Bound states of a waveguide link with two leads

· · · A B C →
← D · E F G ·
· H I J K · ·
· L M · N O P

A to P are unit squares. Each arrow continues its row or column to infinity. With hard walls, bound the eigenvalues λₙ of −∇² below the continuum.

Bounds are rounded outwards (lower ones down, upper ones up). Gaps and binding energies come from the printed numbers.

The leads are 1 wide, so the continuum's edge is π² = 9.869604. Hersch's method gives each shared border its own number p, and adds p∫ψ² over that border to the energy on one side and −p∫ψ² on the other, which changes nothing in total. Each piece then separates into intervals with these Robin coefficients at their ends (∞ at walls), and λ₁ is at least the lowest piece's level. The table gives each interval's two coefficients and its ground state, with rounded constants and coordinates measured within the piece, and adds up the exact levels, each rounded down.

piece | x ends: ground state | y ends: ground state | level ≥
A | (∞, −0.53): sin(1.13x) | (−0.58, ∞): sin(1.08(1−y)) | 1.28 + 1.15 = 2.43
B | (0.53, 0.58): cos(1.01x − 0.48) | (−0.47, ∞): sin(1.20(1−y)) | 1.01 + 1.43 = 2.44
C | (−0.58, 2.72): sin(0.570(1−x) + 0.21) | (−0.17, ∞): sin(1.45(1−y)) | 0.32 + 2.11 = 2.43
D | (2.72, ∞): sin(2.42(1−x)) | (−1.93, ∞): sinh(1.83(1−y)) | 5.83 − 3.37 = 2.46
E | (∞, −0.31): sin(1.34x) | (0.14, 0.58): cos(0.800y − 0.17) | 1.80 + 0.64 = 2.44
F | (0.31, 1.11): cos(1.08x − 0.28) | (1.02, 0.47): cos(1.13y − 0.73) | 1.16 + 1.27 = 2.43
G | (−1.11, ∞): sinh(0.581(1−x)) | (∞, 0.17): sin(1.67y) | −0.34 + 2.79 = 2.45
H | (∞, −0.39): sin(1.27x) | (−0.21, 1.93): sin(0.904(1−y) + 0.44) | 1.62 + 0.81 = 2.43
I | (0.39, −1.44): cosh(1.52x + 0.26) | (1.55, ∞): sin(2.19(1−y)) | −2.33 + 4.78 = 2.45
J | (1.44, −0.44): sin(0.523x + 0.35) | (∞, −0.14): sin(1.48y) | 0.27 + 2.17 = 2.44
K | (0.44, ∞): sin(1.81(1−x)) | (1.93, −1.02): sinh(0.907y + 0.51) | 3.27 − 0.83 = 2.44
L | (∞, −1.13): sinh(0.633x) | (∞, 0.21): sin(1.69y) | −0.41 + 2.87 = 2.46
M | (1.13, ∞): sin(2.07(1−x)) | (∞, −1.55): sinh(1.36y) | 4.28 − 1.85 = 2.43
N | (∞, 2.72): sin(2.42x) | (∞, −1.93): sinh(1.83y) | 5.83 − 3.37 = 2.46
O | (−2.72, 2.74): sinh(2.72(1−x) + 2.8) | (∞, ∞): sin(πy) | −7.40 + 9.86 = 2.46
P | (−2.74, ∞): sinh(2.72(1−x)) | (∞, ∞): sin(πy) | −7.38 + 9.86 = 2.48

The leads at C and D, with p = −2.72, have π² − 2.72² ≥ 2.47. So λ₁ ≥ 2.43.

Cutting off a lead 1.5 widths down with a Robin wall of coefficient κ leaves a tail that costs at least its threshold minus κ². So λₙ is at least the smaller of that and the cut region's n-th level, which finite elements bound by Lehmann–Goerisch. The same functions, with tails that decay at the rate κ, give upper bounds. Binding is the edge minus the upper bound.

n | κ | lower | upper | binding/edge | gap/binding
1 | 2.689 | 2.63624 | 2.63626 | 73.3% | 0.00028%
2 | 2.331 | 4.43057 | 4.43065 | 55.1% | 0.0015%
3 | 2.17 | 5.15666 | 5.15670 | 47.8% | 0.00085%
4 | 1.759 | 6.77409 | 6.77414 | 31.4% | 0.0016%
5 | 1.005 | 8.85824 | 8.85847 | 10.2% | 0.023%
6 | 0.8606 | 9.12847 | 9.12872 | 7.51% | 0.034%
7 | 0.7303 | 9.33568 | 9.33597 | 5.41% | 0.054%

Neumann cuts at the arrows' tails leave level 8 at or above 10.35, so exactly seven levels lie below the edge. The maps give the trial probabilities in percent (uncertified), with the sign of ψ, or ± where both signs matter.

n = 1, with under 1% in the leads:
 ·  ·  6 16  5  ·
<1  · 18 36  6  ·
<1 <1  6  7  ·  ·
<1 <1  · <1 <1 <1

n = 2, with under 1% in the leads:
  ·   ·  <1  −1  −1   ·
 +1   ·  <1  ±1  −1   ·
+26 +28  +3  <1   ·   ·
+18 +20   ·  <1  <1  <1

n = 3, with 1% in the leads:
  ·   ·  <1 −13 −17   ·
 <1   · +11  ±9 −11   ·
 −2  ±1 +17 +14   ·   ·
 −2  −1   ·  +1  <1  <1

n = 4, with 1% in the leads:
  ·   · +23 ±11 −12   ·
 <1   · +13  ±8 −11   ·
 <1  <1  −6 −13   ·   ·
 <1  <1   ·  −2  <1  <1

n = 5, with 11% in the leads:
  ·   ·  <1  <1  −4   ·
+21   ·  −3  +5  ±1   ·
+15  −9 −12  +6   ·   ·
 ±1  −4   ·  +6  +2  <1

n = 6, with 13% in the leads:
  ·   ·  <1  −1  +3   ·
+20   ·  +4  −1  <1   ·
 +8  ±2  +7  −7   ·   ·
 −5  −5   · −16  −7  −1

n = 7, with 6% in the leads:
  ·   ·  −7  −6  −8   ·
 −2   ·  ±1 +20  +3   ·
 ±1  −2  −4  ±7   ·   ·
 +2  +1   · −19 −10  −1